A ladder of bounds on the lowest ¹A′, ³A′ and ³A″ levels of LiHeH⁴⁺ (triangle with sides R and 3R/2 at 120°, R = 1.25 bohr)

Two electrons move in the continuum around fixed nuclei: Li is a distance R from H and He is 3R/2 from it, at an angle of 120°, where R = 1.25. In atomic units Ĥ = h₁ + h₂ + 1/r₁₂, with h = −∇²/2 − 3/r_Li − 1/r_H − 2/r_He. Energies omit the nuclear repulsion, 3/1.25 + 2/1.875 + 6/2.724 ≈ 5.669. The point group is Cs, with Li at (1.08, 0, 0), H at (0, −0.63, 0) and He at (−1.62, 0.31, 0). In each of the sectors ¹A′ (totally symmetric), ³A′ and ³A″ (transforming like z), the levels are E₀ ≤ E₁ ≤ …, with each multiplet counted once. Enclose E₀.

Bounds are rounded outwards (lower ones and ρ down, upper ones up). Percentage gaps come from the printed numbers.

The simplest bound unites the centres. With the hydrogen-like g_A = −∇²/2 − 6/r_A, h = (1/2)g_Li + (1/6)g_H + (1/3)g_He, so dropping the repulsion and filling each g's shells gives at least −36 for singlets (1s²) and −22.5 for triplets (1s 2s). The states of h below −0.904 are counted by the eigenvalues above 1 of its Birman–Schwinger kernel. Expanding that in 1950 Sturmians, with a bound on the rest, shows that eigenvalue number 28 is at most 0.993, so there are only 27: 18×a′ + 9×a″. Gaussian orbitals |i⟩ approximate those, and 5×a′ + 2×a″ more allow for correlation. Bounds on their residuals prove h ≥ Σ eᵢ|i⟩⟨i| − 0.904(1 − P), where P projects on all 34. These are the main ones used below, with their radius about the centre of charge, their mean inverse distance from each kind of centre (which shows where they sit) and their e:

orbital | √⟨r²⟩ | ⟨1/r_Li⟩ | ⟨1/r_H⟩ | ⟨1/r_He⟩ | e
1a′ | 1.18 | 2.98 | 0.84 | 0.37 | −6.089
2a′ | 1.60 | 0.49 | 0.74 | 1.69 | −3.758
3a′ | 1.41 | 0.84 | 1.32 | 0.89 | −3.104
4a′ | 1.65 | 0.81 | 0.67 | 0.51 | −2.498
1a″ | 1.7 | 0.80 | 0.69 | 0.42 | −2.492
5a′ | 2.3 | 0.82 | 0.50 | 0.31 | −2.151
2a″ | 2.2 | 0.50 | 0.51 | 0.59 | −1.844
3a″ | 2.5 | 0.46 | 0.49 | 0.37 | −1.525
4a″ | 3.3 | 0.42 | 0.41 | 0.30 | −1.335

¹A′ has 23·24/2 (a′⊗a′) + 11·12/2 (a″⊗a″) = 342 configurations. ³A′ has 23·22/2 (a′⊗a′) + 11·10/2 (a″⊗a″) = 308 configurations. ³A″ has 23·11 (a′⊗a″) = 253 configurations. Without repulsion a configuration has its bare energy, the sum of its e. A state with an electron outside P is only known to lie above −6.089 − 0.904 = −6.993, a ceiling on every bound from these orbitals. Bazley's projection restores part of the repulsion: by Cauchy–Schwarz, 1/r₁₂ is at least the operator that is (Q r₁₂ Q)⁻¹ on a set Q of configurations and 0 elsewhere, so that replacement lowers every level.

Alone in Q, a configuration is lifted by 1/⟨r₁₂⟩, which is less than its true ⟨1/r₁₂⟩, while the others stay at their bare energies. The lowest few are:

sector | configuration | bare | ⟨r₁₂⟩ | bare + 1/⟨r₁₂⟩ | ⟨1/r₁₂⟩
¹A′ | (1a′)² | −6.089 − 6.089 = −12.178 | 0.7345 | −10.82 | 1.86
¹A′ | 1a′ 2a′ | −6.089 − 3.758 = −9.847 | 2.417 | −9.43 | 0.499
¹A′ | 1a′ 3a′ | −6.089 − 3.104 = −9.193 | 1.708 | −8.61 | 0.855
¹A′ | 1a′ 4a′ | −6.089 − 2.498 = −8.587 | 1.577 | −7.95 | 0.847
³A′ | 1a′ 2a′ | −6.089 − 3.758 = −9.847 | 2.445 | −9.44 | 0.459
³A′ | 1a′ 3a′ | −6.089 − 3.104 = −9.193 | 1.810 | −8.64 | 0.683
³A′ | 1a′ 4a′ | −6.089 − 2.498 = −8.587 | 1.677 | −7.99 | 0.723
³A′ | 1a′ 5a′ | −6.089 − 2.151 = −8.240 | 1.822 | −7.69 | 0.652
³A″ | 1a′ 1a″ | −6.089 − 2.492 = −8.581 | 1.665 | −7.98 | 0.720
³A″ | 1a′ 2a″ | −6.089 − 1.844 = −7.933 | 2.574 | −7.54 | 0.475
³A″ | 1a′ 3a″ | −6.089 − 1.525 = −7.614 | 2.546 | −7.22 | 0.454
³A″ | 1a′ 4a″ | −6.089 − 1.335 = −7.424 | 3.053 | −7.10 | 0.405

With Q made of all configurations of the lowest orbitals (29 s in all), each sector's first two levels are bounded as follows:

orbitals | size of Q in ¹A′ | E₀ ≥ | E₁ ≥ | size of Q in ³A′ | E₀ ≥ | E₁ ≥ | size of Q in ³A″ | E₀ ≥ | E₁ ≥
1 | 1 | −10.817 | −9.847 | 0 | −9.847 | −9.193 | 0 | −8.581 | −7.933
2 | 3 | −10.811 | −9.427 | 1 | −9.439 | −9.193 | 0 | −8.581 | −7.933
3 | 6 | −10.790 | −9.417 | 3 | −9.430 | −8.592 | 0 | −8.581 | −7.933
4 | 10 | −10.787 | −9.413 | 6 | −9.427 | −8.592 | 0 | −8.581 | −7.933
6 | 16 | −10.760 | −9.412 | 10 | −9.426 | −8.587 | 5 | −7.976 | −7.933
9 | 31 | −10.755 | −9.409 | 22 | −9.423 | −8.580 | 14 | −7.973 | −7.614
13 | 61 | −10.749 | −9.409 | 48 | −9.422 | −8.566 | 30 | −7.971 | −7.509
27 | 216 | −10.738 | −9.407 | 189 | −9.421 | −8.562 | 162 | −7.958 | −7.494
30 | 265 | −10.723 | −9.406 | 235 | −9.420 | −8.552 | 200 | −7.951 | −7.493
34 | 342 | −10.615 | −9.402 | 308 | −9.418 | −8.534 | 253 | −7.939 | −7.478

For a normalized ψ of K symmetrized correlated Gaussians, λ = ⟨Ĥ⟩ is an upper bound and r = (Ĥ − λ)ψ is the residual. If λ < ρ ≤ E₁, then (Ĥ − E₀)(Ĥ − ρ) ≥ 0, which gives Temple's E₀ ≥ λ − ‖r‖²/(ρ − λ). Even with half its kinetic energy, h is certified to stay above −12. So with T the electrons' kinetic energy and any s > 0, Ĥ + c ≥ (T + s)/2 for c = 24 + s/2. Dividing the product by Ĥ + c discounts the residual's short wavelengths, and gives the weighted bound E₀ ≥ λ − μ(ρ + c)/(ρ − λ) for a certified μ ≥ 2⟨r|(T + s)⁻¹|r⟩. Both norms are rounded up far enough to cover the rounding of λ.

¹A′ has ρ = −9.402, s = 5 and c = 26.5:

K | λ | ‖r‖² | μ | Temple's bound | weighted bound | seconds
4 | −10.357 | 23.0 | 0.127 | −34.5 | −12.631 | 0.1
8 | −10.408 | 13.3 | 0.0336 | −23.7 | −10.980 | 0.2
16 | −10.422 | 7.82 | 0.00770 | −18.09 | −10.552 | 0.5
32 | −10.4256 | 3.62 | 0.00143 | −13.97 | −10.4495 | 1.1
64 | −10.42625 | 1.42 | 0.000168 | −11.82 | −10.42906 | 2.9
128 | −10.426323 | 0.615 | 1.54×10⁻⁵ | −11.027 | −10.426581 | 13
256 | −10.4263291 | 0.309 | 2.17×10⁻⁶ | −10.728 | −10.4263654 | 47

In the last row ρ − λ = 1.0243291, so the weighted bound subtracts 2.17×10⁻⁶·17.098/1.0243291 ≤ 0.0000363.

³A′ has ρ = −8.534, s = 5 and c = 26.5:

K | λ | ‖r‖² | μ | Temple's bound | weighted bound | seconds
4 | −9.238 | 20.8 | 0.202 | −38.8 | −14.394 | 0.1
8 | −9.333 | 13.7 | 0.0598 | −26.5 | −10.678 | 0.2
16 | −9.369 | 9.13 | 0.0165 | −20.4 | −9.725 | 0.5
32 | −9.3766 | 3.93 | 0.00295 | −14.05 | −9.4396 | 1.1
64 | −9.37785 | 1.66 | 0.000397 | −11.35 | −9.38631 | 3.2
128 | −9.378017 | 0.784 | 4.43×10⁻⁵ | −10.307 | −9.378960 | 12
256 | −9.378033 | 0.274 | 5.11×10⁻⁶ | −9.703 | −9.378142 | 44

In the last row ρ − λ = 0.844033, so the weighted bound subtracts 5.11×10⁻⁶·17.966/0.844033 ≤ 0.000109.

³A″ has ρ = −7.478, s = 5 and c = 26.5:

K | λ | ‖r‖² | μ | Temple's bound | weighted bound | seconds
4 | −7.819 | 16.3 | 0.102 | −55.7 | −13.509 | 0.2
8 | −7.870 | 10.4 | 0.0398 | −34.5 | −9.802 | 0.4
16 | −7.891 | 5.40 | 0.0102 | −21.0 | −8.361 | 0.9
32 | −7.896 | 2.93 | 0.00227 | −14.91 | −8.000 | 2.8
64 | −7.8974 | 1.36 | 0.000449 | −11.15 | −7.9178 | 7.5
128 | −7.89760 | 0.610 | 0.000107 | −9.36 | −7.90246 | 22
256 | −7.89764 | 0.517 | 2.43×10⁻⁵ | −9.13 | −7.89875 | 71

In the last row ρ − λ = 0.41964, so the weighted bound subtracts 2.43×10⁻⁵·19.022/0.41964 ≤ 0.00111.

Here are the lower bounds together. In brackets is each one's gap to the best upper bound, relative to the ionization energy (the ion's ground energy, from a separate trial function, less this level's upper bound: −6.058 + 10.426 = 4.368 for ¹A′, −6.058 + 9.378 = 3.320 for ³A′, −6.058 + 7.897 = 1.839 for ³A″).

method | ¹A′ | ³A′ | ³A″
united centres | −36 (585%) | −22.5 (395%) | −22.5 (794%)
bare | −12.178 (40%) | −9.847 (14%) | −8.581 (37%)
Bazley, one configuration | −10.817 (8.9%) | −9.439 (1.8%) | −7.981 (4.5%)
Bazley, 34 orbitals | −10.615 (4.3%) | −9.418 (1.2%) | −7.939 (2.2%)
Temple | −10.728 (6.9%) | −9.703 (9.8%) | −9.13 (67%)
weighted | −10.4263654 (0.00083%) | −9.378142 (0.0033%) | −7.89875 (0.060%)
E₀ ∈ | [−10.4263654, −10.4263291] | [−9.378142, −9.378033] | [−7.89875, −7.89764]

³A′ − ¹A′ is in [1.0481871, 1.0483324], and the first row whose bound on ³A′ proves that order is "bare". ³A″ − ¹A′ is in [2.5275791, 2.5287254], and the first row whose bound on ³A″ proves that order is "bare". Adding at least 5.669 for the centres puts ¹A′ above −4.758, at least 2.464 above separated ground-state Li⁺ + He²⁺ + H⁺ (at most −(3 − 5/16)² ≤ −7.222, by a screened 1s² trial function). Adding at least 5.669 for the centres puts ³A′ above −3.710, at least 2.790 above separated ground-state Li²⁺ + He⁺ + H⁺ (−9/2 − 2 = −6.5). The lowest triplet is ³A′, as the same methods give ³A″ ≥ −7.89875. The last trial functions have these means, which are not bounds (Σ runs over the electrons, and equivalent centres are averaged):

state | kinetic energy | r₁₂ | 1/r₁₂ | Σ1/r_Li | Σ1/r_H | Σ1/r_He
¹A′ | 7.127 | 0.890 | 1.527 | 5.268 | 1.743 | 0.766
³A′ | 6.364 | 2.61 | 0.413 | 3.401 | 1.473 | 2.239
³A″ | 5.393 | 2.05 | 0.583 | 3.570 | 1.477 | 0.844